Bottom of the lowest band, from local energies, in a simple cubic lattice with space group P4₁32

A particle in the infinite continuum has H = −∇² + V, where

V = −1.5 C₁
C₁ = sin 2x sin y − sin 2x cos z + cyclic

Lengths are in units of a/2π and energies of (2πħ/a)²/2m, for a cube of side a. Reciprocal vectors G = (h, j, l) have integer entries, and |G|² = h² + j² + l². Bound the least energy E₀, which is measured from V's mean. “+ cyclic” adds the two images, under x → y → z → x, of all the terms before it in its sum.

Bounds are rounded outwards (lower ones down, upper ones up). Percentages come from the printed numbers.

Term by term V ≥ −(1.5×6) = −9, and subdividing the cell proves V ≥ v = −6.37. To improve on E₀ ≥ −6.37, write H = (∇ + ∇S)†·(∇ + ∇S) + ε, with S real and periodic. Here ε = V + ∇²S − |∇S|² is the local energy of exp(−S). The first term is nonnegative and annihilates exp(−S), so min ε ≤ E₀ ≤ max ε (Barta).

Build S from C₁. Each symmetrized wave C below has −∇²C = tC, so its coefficient in ∇Cᵢ·∇Cⱼ is that in CᵢCⱼ times (tᵢ + tⱼ − t)/2.

wave | t | size at most
C₁ | 5 | 6
C₂ = sin(x + y) + sin(x − y) + cyclic | 2 | 6
C₃ = sin 2x cos y sin z + cyclic | 6 | 3
C₄ = sin 3x cos y − cos 3x sin z + cyclic | 10 | 6
C₅ = sin 2x sin 2y sin 2z | 12 | 1
C₆ = sin 3x sin 2y cos z − cos 3x sin y sin 2z + cyclic | 14 | 6
C₇ = cos 4x + cos 4y + cos 4z | 16 | 3
C₈ = cos 4x sin y cos z + cyclic | 18 | 3
C₉ = sin(3x + 3y) + sin(3x − 3y) + cyclic | 18 | 6
C₁₀ = cos 4x cos 2y − cos 4x cos 2z + cyclic | 20 | 6

C₁² = 3/2 − (3/4) C₂ + 2 C₃ − (1/2) C₄ − 3 C₅ + C₆ − (1/2) C₇ + C₈ + (1/4) C₉ + (1/4) C₁₀, so |∇C₁|² = 15/2 − 3 C₂ + 4 C₃ + 3 C₅ − 2 C₆ + (3/2) C₇ − 4 C₈ − C₉ − (5/4) C₁₀

For S = s₁C₁, ε has mean −7.5 s₁², and its terms include C₁ times −1.5 − 5 s₁.

The coefficient −0.3 would make ∇²S cancel V. Tuned for a term-by-term estimate, S = −0.18 C₁ gives
ε = −0.243 − 0.6 C₁ + 0.0972 C₂ − 0.1296 C₃ − 0.0972 C₅ + 0.0648 C₆ − 0.0486 C₇ + 0.1296 C₈ + 0.0324 C₉ + 0.0405 C₁₀.
The waves add up to at most 6.0300 in size, so E₀ ≥ −6.273.

Tuned for the true minimum, S = −0.21 C₁ gives
ε = −0.33075 − 0.45 C₁ + 0.1323 C₂ − 0.1764 C₃ − 0.1323 C₅ + 0.0882 C₆ − 0.06615 C₇ + 0.1764 C₈ + 0.0441 C₉ + 0.055125 C₁₀.
Subdivision proves −2.217 ≤ ε ≤ 1.91 everywhere.

Since min ε is concave in S, it can be maximized numerically, and then proved by subdivision. The listed waves join S in order of their terms' sizes in the last ε above. The shortfall is measured from the upper end of −0.886 ≤ E₀ ≤ −0.885, which Ritz's method and a Schur complement give in 604 fully symmetric functions (the ground state is positive, so it has that symmetry).

waves in S | rounded coefficient of C₁ | E₀ ≥ | relative shortfall | time
C₁ | −0.21 | −2.217 | 151% | 0.1 s
+ C₂, C₃ | −0.22 | −1.780 | 101% | 1.1 s
+ C₆, C₈, C₁₀ | −0.27 | −1.514 | 71% | 0.6 s
+ C₄, C₅, C₇, C₉ | −0.26 | −1.309 | 48% | 0.6 s

Add one wave to C₁ and optimize again, for six of the nine others. C₂ with a rounded coefficient of 0.068 gives E₀ ≥ −1.888 (removing 25% of the shortfall), C₃ with −0.086 gives −1.790 (32%), C₆ with 0.019 gives −1.930 (22%), C₈ with 0.031 gives −1.774 (33%), C₉ with 0.010 gives −1.916 (23%) and C₁₀ with 0.0090 gives −1.775 (33%).

Second-order perturbation theory gives −1.5²×(3/2)/5 ≈ −0.6750, which is provably too high, by about 24% of |E₀|.